The first gap of a non-separable three-dimensional optical lattice, without searching the zone

An atom in the infinite continuum has H = −(∂x² + 0.75∂y² + 0.75∂z²) + V, of period 2π in each coordinate, with

V = −C₁ − 0.6 C₂ − 0.8 C₃ + 0.3 C₄ − 0.4 C₅ − 0.2 C₆ + 0.4 C₇
C₁ = cos x
C₂ = cos y
C₃ = cos z
C₄ = cos x cos z
C₅ = cos y cos z
C₆ = cos 2x cos z
C₇ = cos y cos 2z

All quantities are dimensionless, and Eₙ(k) is the nth Bloch level. Bound Δ = min E₂(k) − max E₁(k).

Bounds are rounded outwards (lower ones down, upper ones up). Percentages and bounds on Δ come from the printed numbers.

First compare with separable potentials. For factors in [−1, 1], a product falls short of 1 by at most the sum of their shortfalls, and is at most the mean of their squares. Both bounds are exact at the origin:

−1 + cos x + cos z ≤ C₄ ≤ 1/2 + (1/4) cos 2x + (1/4) cos 2z
−1 + cos y + cos z ≤ C₅ ≤ 1/2 + (1/4) cos 2y + (1/4) cos 2z
−1 + cos 2x + cos z ≤ C₆ ≤ 1/2 + (1/4) cos 4x + (1/4) cos 2z
−1 + cos y + cos 2z ≤ C₇ ≤ 1/2 + (1/4) cos 2y + (1/4) cos 4z
V ≥ V₋ = −1 − 0.7 cos x − 0.05 cos 4x − 0.2 cos y − 0.1 cos 2y − 0.5 cos z + 0.25 cos 2z
V ≤ V₊ = 0.95 − cos x − 0.125 cos 2x − cos y + 0.1 cos 2y − 1.4 cos z + 0.075 cos 2z + 0.1 cos 4z

Their bands are sums of one-dimensional bands, whose edges are periodic or antiperiodic levels. Leaving out the constants:

axis | V₋: band 1 starts above | V₋: band 2 starts above | V₊: band 1 ends below
x | −0.208 | 0.528 | −0.374
y | −0.031 | 0.285 | −0.409
z | −0.128 | 0.332 | −0.700

So E₁ ≤ 0.95 − 0.374 − 0.409 − 0.7 = −0.533 and, exciting along y, E₂ ≥ −1 − 0.208 + 0.285 − 0.128 = −1.051. These bounds overlap, so they don't decide whether there is a gap.

Next put walls at x, y, z = ±π. Every Bloch state is allowed by free (Neumann) walls, and every state within hard (Dirichlet) walls obeys any Bloch condition. So at all k, E₂ is at least the second free level N₂, and E₁ at most the first hard level D₁. The box's states separate by parity. Term by term V ≥ −(1×1 + 0.6×1 + 0.8×1 + 0.3×1 + 0.4×1 + 0.2×1 + 0.4×1) = −3.7, and subdividing the cell proves V ≥ v = −2.38.

The factor cosⁿ(x/2) vanishes on the walls, and has ⟨−∂x²⟩ = n²/(8n − 4) and ⟨cos hx⟩ = n!²/[(n − h)!(n + h)!]. The product with n = 2, 2 and 2 has kinetic energy 1/3 + 1/4 + 1/4, and ⟨C₁⟩ = 2/3, ⟨C₂⟩ = 2/3, ⟨C₃⟩ = 2/3, ⟨C₄⟩ = 4/9, ⟨C₅⟩ = 4/9, ⟨C₆⟩ = 1/9 and ⟨C₇⟩ = 1/9. So D₁ ≤ −0.788.

N₂ is the least of the second all-even free level and the other parities' lowest ones.

In large bases of sines and cosines, Ritz's method and a Schur complement, with V ≥ −2.38 on the omitted functions, give:

walls | first function | its energy | lowest level | second level
free | 1 | 0 | [−0.911, −0.910] | [0.346, 0.347]
free | sin(z/2) | 0.5875 | [−0.19917, −0.19916] | –
free | sin(y/2) | 0.4875 | [−0.163, −0.162] | –
free | sin(x/2) | 0.75 | [−0.042, −0.041] | –
free | sin(y/2) sin(z/2) | 0.975 | [0.433, 0.434] | –
free | sin(x/2) sin(z/2) | 1.4125 | [0.772, 0.773] | –
free | sin(x/2) sin(y/2) | 1.2375 | [0.708, 0.709] | –
free | sin(x/2) sin(y/2) sin(z/2) | 1.8 | [1.439, 1.440] | –
hard | cos(x/2) cos(y/2) cos(z/2) | −0.6 | [−0.82699, −0.82698] | –

So N₂ ≥ −0.19917, from the sin(z/2) level, D₁ ≤ −0.82698, and Δ ≥ 0.62781. Conversely, E₂ ≤ −0.19916 at k = (0, 0, 1/2) and E₁ ≥ −0.82699 at (1/2, 1/2, 1/2), so Δ ≤ 0.62783. Reflected in the walls, a box's states are Bloch states, and here the walls lose nothing within the precision. Smaller bases, with at least one function for each level, fall short of that upper bound on Δ as follows.

kinetic energy up to | free functions | N₂ ≥ | D₁ ≤ | Δ ≥ | relative shortfall | time
1 | 15 | −1.57 | −0.59 | −0.98 | 256% | 37 ms
2.5 | 40 | −0.45 | −0.73 | 0.28 | 55% | 0.1 s
5 | 99 | −0.2024 | −0.8210 | 0.6186 | 1.5% | 42 ms
10 | 247 | −0.19922 | −0.82689 | 0.62767 | 0.025% | 55 ms
20 | 628 | −0.19917 | −0.82698 | 0.62781 | 0.0032% | 0.1 s

Moving one pair of walls to 0 and 2π gives N₂ ≥ −0.87 and D₁ ≤ −0.006 for x; N₂ ≥ −0.889 and D₁ ≤ −0.084 for y; N₂ ≥ −0.89 and D₁ ≤ −0.137 for z. Each of these fails to separate the bands.